Five quantum particles joined as a zigzag strip of three triangles: bounds from springs

Five distinguishable particles of mass 1, except that numbers 2 and 4 have mass 10, move in the one-dimensional continuum at zero total momentum. They are bonded along 12, 13, 23, 24, 34, 35, 45, and H = Σpᵢ²/2mᵢ + Σ_bonds v(r), with ħ = 1. Bound the ground-state energy E for v = ln r and v = r⁴.

Bounds are rounded outwards (lower ones down, upper ones up), and the constants in their formulas in the safe direction; error margins can move even an exact value by one in its last digit. Percentages come from the printed numbers.

If the kinetic energy is at least Σap², with each p conjugate to its bond, then E is at least the sum of the lowest levels e(a) of ap² + v. The naive split divides each particle's 1/2m equally among its bonds. Any springs kr²/2 on the bonds give a split that wastes nothing: if their ground state has ⟨r²⟩ = (1/2)D on a bond, then a = kD²/2 and p = Σₗ⟨rₗ·r⟩pₗ/⟨r²⟩ (optimized Hall–Post). In the tables D, a and e are rounded down in turn, and sums count each bond of a row. For k = 1 the normal modes' z = ω² solve (10z² − 24z + 7)(10z² − 62z + 69) = 0, and are 0.340, 1.45, 2.06, 4.75, so Σω = ΣD ≈ 5.40.
bonds | naive a | D | a
12, 45 | 1/4 + 1/60 = 4/15 | 0.81219 | 0.32982
13, 35 | 1/4 + 1/8 = 3/8 | 1.06812 | 0.57044
23, 34 | 1/60 + 1/8 = 17/120 | 0.65297 | 0.21318
24 | 1/60 + 1/60 = 1/30 | 0.33598 | 0.05644

For v = ln r, scaling gives e(a) ≥ −0.529838 + (ln a)/2. The best springs obey k ∝ 1/D, solved by iteration (0.03 s) and rounded.
bond | naive e | e at k = 1 | tuned k | D | a | e
12 (×2) | −1.1908 | −1.0845 | 0.24 | 1.7060 | 0.3492 | −1.0559
13 (×2) | −1.0203 | −0.8106 | 0.17 | 2.3122 | 0.4544 | −0.9243
23 (×2) | −1.5070 | −1.3027 | 0.35 | 1.1586 | 0.2349 | −1.2542
24 | −2.2305 | −1.9672 | 1 | 0.4019 | 0.0807 | −1.7884
Summing over bonds gives E ≥ −9.6667 (naive), −8.3628 (k = 1) and −8.2572 (tuned k). Parabolas α + 24.7 kr²/2 that touch v lie above it, so envelope theory gives Σα + (1/2)Σω ≤ −10.4749 + 1.4091 × √24.7, and E ≤ −3.4718. A Gaussian with variances sD has ⟨H⟩ ≤ 0.35226/s + 3.5 ln s − 3.3823, so E ≤ −7.9187 at s = 0.101. Write it as exp(−ρ²/4s). Any function of this hyperradius ρ sees at most −0.35226∇² + 7 ln ρ − 7.2880 in 4 dimensions, the operator that reproduces those terms, so E ≤ −8.0472. A sum of 50 Gaussians reaches −8.1442 (7.3 s).
Thus −8.2572 ≤ E ≤ −8.1442. Relative to ⟨T⟩ = 3.5, the three splits fall short by 44%, 6.2% and 3.2%, and the envelope misses by 133%. Tuning the springs closes 48% of the gap left at k = 1.

For v = r⁴, scaling gives e(a) ≥ 1.06036 a^(2/3). The best springs obey k ∝ D, solved by iteration (0.03 s) and rounded.
bond | naive e | e at k = 1 | tuned k | D | a | e
12 (×2) | 0.4393 | 0.50617 | 0.79 | 0.89419 | 0.31583 | 0.49176
13 (×2) | 0.5514 | 0.72933 | 1 | 1.12659 | 0.63460 | 0.78304
23 (×2) | 0.2881 | 0.37839 | 0.68 | 0.76173 | 0.19727 | 0.35933
24 | 0.1098 | 0.15601 | 0.4 | 0.45377 | 0.04118 | 0.12644
Summing over bonds gives E ≥ 2.6674 (naive), 3.38379 (k = 1) and 3.39470 (tuned k). Parabolas α + 1.72 kr²/2 that touch v lie below it, so envelope theory gives Σα + (1/2)Σω ≥ −0.8012 + 2.4417 × √1.72, and E ≥ 2.4010. A Gaussian with variances sD has ⟨H⟩ ≤ 0.61044/s + 16.512 s², so E ≤ 3.4631 at s = 0.264. Functions of its hyperradius see at most −0.61044∇² + 0.68801 ρ⁴ in 4 dimensions, so E ≤ 3.4269. A sum of 50 Gaussians reaches 3.4147 (1.6 s).
Thus 3.39470 ≤ E ≤ 3.4147. Relative to the best upper bound, the three splits fall short by 22%, 0.91% and 0.59%, and the envelope misses by 30%. Tuning the springs closes 35% of the gap left at k = 1.